Bottom of the lowest band, from local energies, in a hexagonal lattice with space group P6₃/mcm

A particle in the infinite continuum has H = −∇² + V, where

V = −1.5 C₁ + C₂
C₁ = cos x + cos y + cos(x − y)
C₂ = [sin(2x − y) − sin(x − 2y) − sin(x + y)] sin z

The coordinates are the phases bᵢ·r of the cell's reciprocal basis, so ∇² = ∂x² + ∂x∂y + ∂y² + 0.5∂z², with energies in units of ħ²b₁²/2m. Reciprocal vectors G = (h, j, l) have integer entries, and |G|² = h² + hj + j² + 0.5l². Bound the least energy E₀, which is measured from V's mean.

Bounds are rounded outwards (lower ones down, upper ones up). Percentages come from the printed numbers.

Term by term V ≥ −(1.5×3 + 1×3) = −7.5, and subdividing the cell proves V ≥ v = −4.51. To improve on E₀ ≥ −4.51, write H = (∇ + ∇S)†·(∇ + ∇S) + ε, with S real and periodic. Here ε = V + ∇²S − |∇S|² is the local energy of exp(−S). The first term is nonnegative and annihilates exp(−S), so min ε ≤ E₀ ≤ max ε (Barta).

Build S from C₁ and C₂. Each symmetrized wave C below has −∇²C = tC, so its coefficient in ∇Cᵢ·∇Cⱼ is that in CᵢCⱼ times (tᵢ + tⱼ − t)/2.

wave | t | size at most
C₁ | 1 | 3
C₂ | 3.5 | 3
C₃ = cos 2z | 2 | 1
C₄ = cos(2x − y) + cos(x − 2y) + cos(x + y) | 3 | 3
C₅ = cos 2x + cos 2y + cos(2x − 2y) | 4 | 3
C₆ = [cos(2x − y) + cos(x − 2y) + cos(x + y)] cos 2z | 5 | 3
C₇ = [sin(3x − 2y) + sin(3x − y) − sin(2x − 3y) − sin(2x + y) − sin(x − 3y) − sin(x + 2y)] sin z | 7.5 | 6
C₈ = cos 3x + cos 3y + cos(3x − 3y) | 9 | 3
C₉ = [cos 3x + cos 3y + cos(3x − 3y)] cos 2z | 11 | 3
C₁₀ = cos(4x − 2y) + cos(2x − 4y) + cos(2x + 2y) | 12 | 3
C₁₁ = [cos(4x − 2y) + cos(2x − 4y) + cos(2x + 2y)] cos 2z | 14 | 3

C₁² = 3/2 + C₁ + C₄ + (1/2) C₅, so |∇C₁|² = 3/2 + (1/2) C₁ − (1/2) C₄ − (1/2) C₅
C₁C₂ = (1/2) C₇, so ∇C₁·∇C₂ = −(3/4) C₇
C₂² = 3/4 − (3/4) C₃ − (1/2) C₄ + (1/2) C₆ + (1/2) C₈ − (1/2) C₉ − (1/4) C₁₀ + (1/4) C₁₁, so |∇C₂|² = 21/8 − (15/8) C₃ − C₄ + (1/2) C₆ − (1/2) C₈ + C₉ + (5/8) C₁₀ − (7/8) C₁₁

For S = s₁C₁ + s₂C₂, ε has mean −1.5 s₁² − 2.625 s₂², and its terms include C₁ times −1.5 − s₁ − 0.5 s₁² and C₂ times 1 − 3.5 s₂.

The coefficients −1.5 and 2/7 would make ∇²S cancel V. Tuned for a term-by-term estimate, S = −0.039 C₁ + 0.28 C₂ gives
ε = −0.2080815 − 1.4617605 C₁ + 0.02 C₂ + 0.147 C₃ + 0.0791605 C₄ + 0.0007605 C₅ − 0.0392 C₆ − 0.01638 C₇ + 0.0392 C₈ − 0.0784 C₉ − 0.049 C₁₀ + 0.0686 C₁₁.
The waves add up to at most 5.754 in size, so E₀ ≥ −5.97, which is no better than v.

Tuned for the true minimum, S = −0.63 C₁ + 0.13 C₂ gives
ε = −0.6397125 − 1.06845 C₁ + 0.545 C₂ + 0.0316875 C₃ + 0.21535 C₄ + 0.19845 C₅ − 0.00845 C₆ − 0.12285 C₇ + 0.00845 C₈ − 0.0169 C₉ − 0.0105625 C₁₀ + 0.0147875 C₁₁.
At (0, π/2, π/2), ε ≈ −2.71, and subdivision proves −2.75 ≤ ε ≤ 1.6 everywhere.

Since min ε is concave in S, it can be maximized numerically, and then proved by subdivision. The listed waves join S in order of their terms' sizes in the last ε above. The shortfall is measured from the upper end of −2.5448 ≤ E₀ ≤ −2.5447, which Ritz's method and a Schur complement give in 688 fully symmetric functions (the ground state is positive, so it has that symmetry).

waves in S | rounded coefficients of C₁, C₂ | E₀ ≥ | relative shortfall | time
C₁ and C₂ | −0.62, 0.13 | −2.75 | 8.1% | 1.0 s
+ C₄, C₇ | −0.79, 0.16 | −2.65 | 4.1% | 0.5 s
+ C₅, C₉, C₁₁ | −0.85, 0.17 | −2.612 | 2.6% | 0.6 s
+ C₃, C₆, C₈, C₁₀ | −0.88, 0.18 | −2.578 | 1.3% | 0.7 s

Second-order perturbation theory gives −1.5²×(3/2)/1 − 1²×(3/4)/3.5 ≈ −3.589, which is provably too low, by about 41% of |E₀|.

Scale V by λ, and compare the first row's bound and relative shortfall with those of the Schur complement on the 6 functions of least t, which lowers λV among the rest to a floor proved afresh for each λ. Barta's bounds use the unrounded coefficients.

λ | E₀ at most | floor of λV | rounded coefficients in S | Barta | Schur
0.25 | −0.2649 | −1.13 | −0.28, 0.052 | −0.391 (48%) | −0.2662 (0.49%)
1 | −2.5447 | −4.51 | −0.62, 0.13 | −2.75 (8.1%) | −2.85 (12%)
4 | −13.94 | −18.1 | −1.3, 0.29 | −14.15 (1.5%) | −18.8 (35%)
16 | −63.71 | −72.1 | −2.7, 0.60 | −63.93 (0.35%) | −85.6 (34%)

Barta's bound is the higher only at λ = 1, 4 and 16.